Ising model on the simple cubic lattice, with J₁, J₂, J₅ and h

The infinite simple cubic lattice consists of the integer points (x, y, z), with metric R² = x² + y² + z². Each site has a spin σ = ±1, and H = Σ J σᵢσⱼ − Σ h σᵢ, counting each pair once, with couplings labelled by symmetry class.

class | R² | example | pairs per site
1 | 1 | (0,0,0) to (1,0,0) | 3
2 | 2 | (0,0,0) to (1,1,0) | 6
5 | 5 | (0,0,0) to (2,1,0) | 12

Bound the ground-state energy per site, E₀, for (J₁, J₂, J₅, h) = (3, 1, 1, 33), (3, 2, 1, 6), (−5, 1, 1, 15) and (8, −2, −2, 11).

With spatial averages M = ⟨σ⟩ and C = ⟨σᵢσⱼ⟩, the energy per site is E = 3J₁C₁ + 6J₂C₂ + 12J₅C₅ − hM. An inequality that holds in every state of a small cluster can be averaged over all the cluster's symmetry images. That makes it a linear constraint on these moments in any configuration, periodic or not. Below, a, b, c, … are the values on a cluster's sites, in order, and brackets give the classes of their pairs. Each step adds a constraint that the last optimum violates, and minimizes E again. The steps were picked from a wider search, with the final certificate known.

For (3, 1, 1, 33), E = −33M + 9C₁ + 6C₂ + 12C₅. Term by term, E ≥ −60 at the moments (M, C₁, C₂, C₅) = (1, −1, −1, −1).
On the pair a (0,0,0), b (2,1,0) [in class 5], L₁ = ⟨(1−a)(1−b)⟩ = 1 − 2M + C₅ ≥ 0. It was −2 at the last optimum; now linear programming gives E ≥ −36 at (1, −1, −1, 1).
On (0,0,0), (1,1,0) [in class 2], L₂ = ⟨(1−a)(1−b)⟩ = 1 − 2M + C₂ ≥ 0. It was −2; now E ≥ −27 at (0, −1, −1, −1).
On the right triangle a (0,0,0), b (1,0,0), c (0,1,0) [ab, ac in class 1; bc in 2], ⟨(a+b+c)²⟩ = 3 + 4C₁ + 2C₂ ≥ 1, as the sum is odd, so L₃ = 1 + 2C₁ + C₂ ≥ 0. It was −2; now E ≥ −24 at (1, −1, 1, 1).
On (0,0,0), (1,0,0) [in class 1], L₄ = ⟨(1−a)(1−b)⟩ = 1 − 2M + C₁ ≥ 0. It was −2; now E ≥ −20 at (1/3, −1/3, −1/3, −1/3).
On a (−1,−1,0), b (0,0,0), c (1,0,0), d (0,1,0) [bc, bd in 1; ab, cd in 2; ac, ad in 5], ⟨(a+b+c+d−1)²⟩ = 5 − 8M + 4C₁ + 4C₂ + 4C₅ ≥ 1, so L₅ = 1 − 2M + C₁ + C₂ + C₅ ≥ 0. It was −2/3; now E ≥ −33/2 at (1/2, 0, 0, 0).
The certificate is E + 33/2 = (27/4)L₁ + (3/4)L₂ + (15/4)L₄ + (21/4)L₅, in which no term is negative. From above, a search of periodic cells suggests σ = −1 only at (0,0,0), with periods (1,1,1), (1,−1,1), (−1,1,1) (4-site cell). Per cell 6 of 12, 12 of 24 and 24 of 48 pairs are antiparallel, which matches the optimum, so E₀ = −33/2.
Relative to the ordering energy (a uniformly random configuration’s energy minus this one’s), 33/2, the gap went 264%, 118%, 64%, 45%, 21%, 0, and dropping one constraint reopens it to 82% (L₁), 9.1% (L₂), 45% (L₄) or 21% (L₅). For general couplings the multipliers are (24J₅ + h − 6J₁ − 12J₂)/4 on L₁, (12J₂ + h − 6J₁ − 24J₅)/4 on L₂, (6J₁ − 12J₂ − 24J₅ + h)/4 on L₄ and (6J₁ + 12J₂ + 24J₅ − h)/4 on L₅. Varying h alone, the proof holds for 30 ≤ h ≤ 54. Below 30 the structure is beaten by σ = −1 only where x + y + z ≡ 0 mod 2 (2-site cell, rock-salt order), with moments (0, −1, 1, −1). Above 54 it is beaten by σ = +1 everywhere, with moments (1, 1, 1, 1).

For (3, 2, 1, 6), E = −6M + 9C₁ + 12C₂ + 12C₅. With L₁ to L₅, E ≥ −21 at (−1/2, 0, −1, −1).
On (0,0,0), (2,1,0), (1,2,0) [bc in 2; ab, ac in 5], (a+b+c)² ≥ 1 gives L₆ = 1 + C₂ + 2C₅ ≥ 0. It was −2; now E ≥ −12 at (0, 0, −1, 0).
On (1,0,0), (0,1,0), (0,0,1) [all pairs in class 2], (a+b+c)² ≥ 1 gives L₇ = 1 + 3C₂ ≥ 0. It was −2; now E ≥ −11 at (0, −1/3, −1/3, −1/3).
The certificate is E + 11 = 3L₃ + 3L₅ + (9/2)L₆ + (1/2)L₇. Take σ = −1 only where y + z ≡ 0 mod 2 (2-site cell). Per cell 4 of 6, 8 of 12 and 16 of 24 pairs are antiparallel, which matches the optimum, so E₀ = −11.
Relative to the ordering energy, 11, the gap went 91%, 9.1%, 0, and dropping one constraint reopens it to 36% (L₃), 18% (L₅), 55% (L₆) or 9.1% (L₇). The simpler choice of σ = +1 everywhere has moments (1, 1, 1, 1), so the certificate's nonzero terms are L₃ = 4, L₅ = 2, L₆ = 4 and L₇ = 4, and it lies 3·4 + 3·2 + (9/2)·4 + (1/2)·4 = 38 above the lower bound.

For (−5, 1, 1, 15), E = −15M − 15C₁ + 6C₂ + 12C₅. With L₁ to L₇, E ≥ −26 at (1/3, 1, −1/3, −1/3).
On the sites of L₃, (b+c−a)² ≥ 1 gives L₈ = 1 − 2C₁ + C₂ ≥ 0. It was −4/3; now E ≥ −21 at (0, 1, 1, −1).
On (0,0,0), (1,0,0), (2,1,0) [ab in 1; bc in 2; ac in 5], (a−b+c)² ≥ 1 gives L₉ = 1 − C₁ − C₂ + C₅ ≥ 0. It was −2; now E ≥ −69/4 at (1/4, 1/2, 0, −1/2).
On the sites of L₅, ⟨(a−b+c+d−1)²⟩ = 5 − 4M − 4C₁ + 4C₅ ≥ 1, so L₁₀ = 1 − M − C₁ + C₅ ≥ 0. It was −1/4; now E ≥ −16 at (1/3, 1/3, −1/3, −1/3).
On a (0,−1,0), b (−1,0,0), c (0,0,0), d (1,0,0), e (0,1,0), f (0,0,2) [ac, bc, cd, ce in 1; ab, ad, be, de in 2; ae, bd, cf in a further class 4, with R² = 4; af, bf, df, ef in 5], ⟨(a+b−2c+d+e+f−2)²⟩ = 13 − 12M − 16C₁ + 8C₂ + 8C₅ ≥ 1, so L₁₁ = 3 − 3M − 4C₁ + 2C₂ + 2C₅ ≥ 0. It was −2/3; now E ≥ −156/11 at (3/11, 3/11, −1/11, −5/11).
On the sites of L₁₁, ⟨(a+b−c+d+e+2f−2)²⟩ = 13 − 20M − 8C₁ + 8C₂ + 16C₅ ≥ 1, so L₁₂ = 3 − 5M − 2C₁ + 2C₂ + 4C₅ ≥ 0. It was −10/11; now E ≥ −27/2 at (1/2, 1/2, 1/4, 0).
The certificate is E + 27/2 = (9/2)L₁₀ + (9/4)L₁₁ + (3/4)L₁₂. Take σ = −1 only at (0,0,0), (3,0,0), (0,3,0), (1,1,1), (2,1,1), (1,2,1), (1,1,2), (0,0,3), with periods (2,2,2), (2,−2,2), (−2,2,2) (32-site cell). Per cell 24 of 96, 72 of 192 and 192 of 384 pairs are antiparallel, which matches the optimum, so E₀ = −27/2.
Relative to the ordering energy, 27/2, the gap went 93%, 56%, 28%, 19%, 5.1%, 0, and dropping one constraint reopens it to 3.0% (L₁₀), 6.7% (L₁₁) or 5.1% (L₁₂). For general couplings the multipliers are h − 3J₂ − 12J₅ on L₁, (24J₅ − 3J₁ − 15J₂ − h)/2 on L₁₀, (3J₂ + h − 3J₁ − 24J₅)/4 on L₁₁ and (3J₁ + 9J₂ + 24J₅ − h)/4 on L₁₂. Varying h alone, the proof holds for 15 ≤ h ≤ 18. Above 18 the structure is beaten by σ = +1 everywhere, with moments (1, 1, 1, 1).

For (8, −2, −2, 11), E = −11M + 24C₁ − 12C₂ − 24C₅. With L₁ to L₁₂, E ≥ −60 at (0, −1, 1, 1).
On the sites of L₉, (a+b−c)² ≥ 1 gives L₁₃ = 1 + C₁ − C₂ − C₅ ≥ 0. It was −2; now E ≥ −95/3 at (1/3, −1/3, −1/3, 1).
On the sites of L₆, (b+c−a)² ≥ 1 gives L₁₄ = 1 + C₂ − 2C₅ ≥ 0. It was −4/3; now E ≥ −107/4 at (1/4, −1/2, 0, 1/2).
On the sites of L₅, ⟨(b+c+d−a−1)²⟩ = 5 − 4M + 4C₁ − 4C₅ ≥ 1, so L₁₅ = 1 − M + C₁ − C₅ ≥ 0. It was −1/4; now E ≥ −24 at (0, −1/2, 0, 1/2).
On a (0,0,−1), b (0,−1,0), c (0,0,0), d (1,0,0), e (2,0,0), f (0,1,0), g (0,0,1) [ac, bc, cd, cf, cg, de in 1; ab, ad, af, bd, bg, df, dg, fg in 2; ag, bf, ce in 4; ae, be, ef, eg in 5], ⟨(a+b+c−2d−2e+f+g)²⟩ = 13 + 12C₁ − 8C₂ − 16C₅ ≥ 1, so L₁₆ = 3 + 3C₁ − 2C₂ − 4C₅ ≥ 0. It was −1/2; now E ≥ −119/5 at (1/5, −3/5, 1/5, 1/5).
On the square a (0,0,0), b (1,0,0), c (0,1,0), d (1,1,0) [ab, ac, bd, cd in 1; ad, bc in 2], ⟨(a+b+c+d−1)²⟩ = 5 − 8M + 8C₁ + 4C₂ ≥ 1, so L₁₇ = 1 − 2M + 2C₁ + C₂ ≥ 0. It was −2/5; now E ≥ −71/3 at (1/3, −1/3, 1/3, 1/3).
The certificate is E + 71/3 = 11L₁₃ + (31/3)L₁₅ + (2/3)L₁₆ + (1/3)L₁₇. Take σ = −1 only where x + y − z ≡ 0 mod 3 (3-site cell). Per cell 6 of 9, 6 of 18 and 12 of 36 pairs are antiparallel, which matches the optimum, so E₀ = −71/3.
Relative to the ordering energy, 71/3, the gap went 154%, 34%, 13%, 1.4%, 0.56%, 0, and dropping one constraint reopens it to 1.4% (L₁₃), 1.4% (L₁₆) or 0.56% (L₁₇). Dropping just L₁₅ costs nothing. As C₂ = 1/3 − 2L₁₃ − (2/3)L₁₅ + (2/3)L₁₆ + (1/3)L₁₇, any configuration within ε of E₀ has 1/3 − (2/11)ε ≤ C₂ ≤ 1/3 + ε.

The searches whose results were kept took 1 s.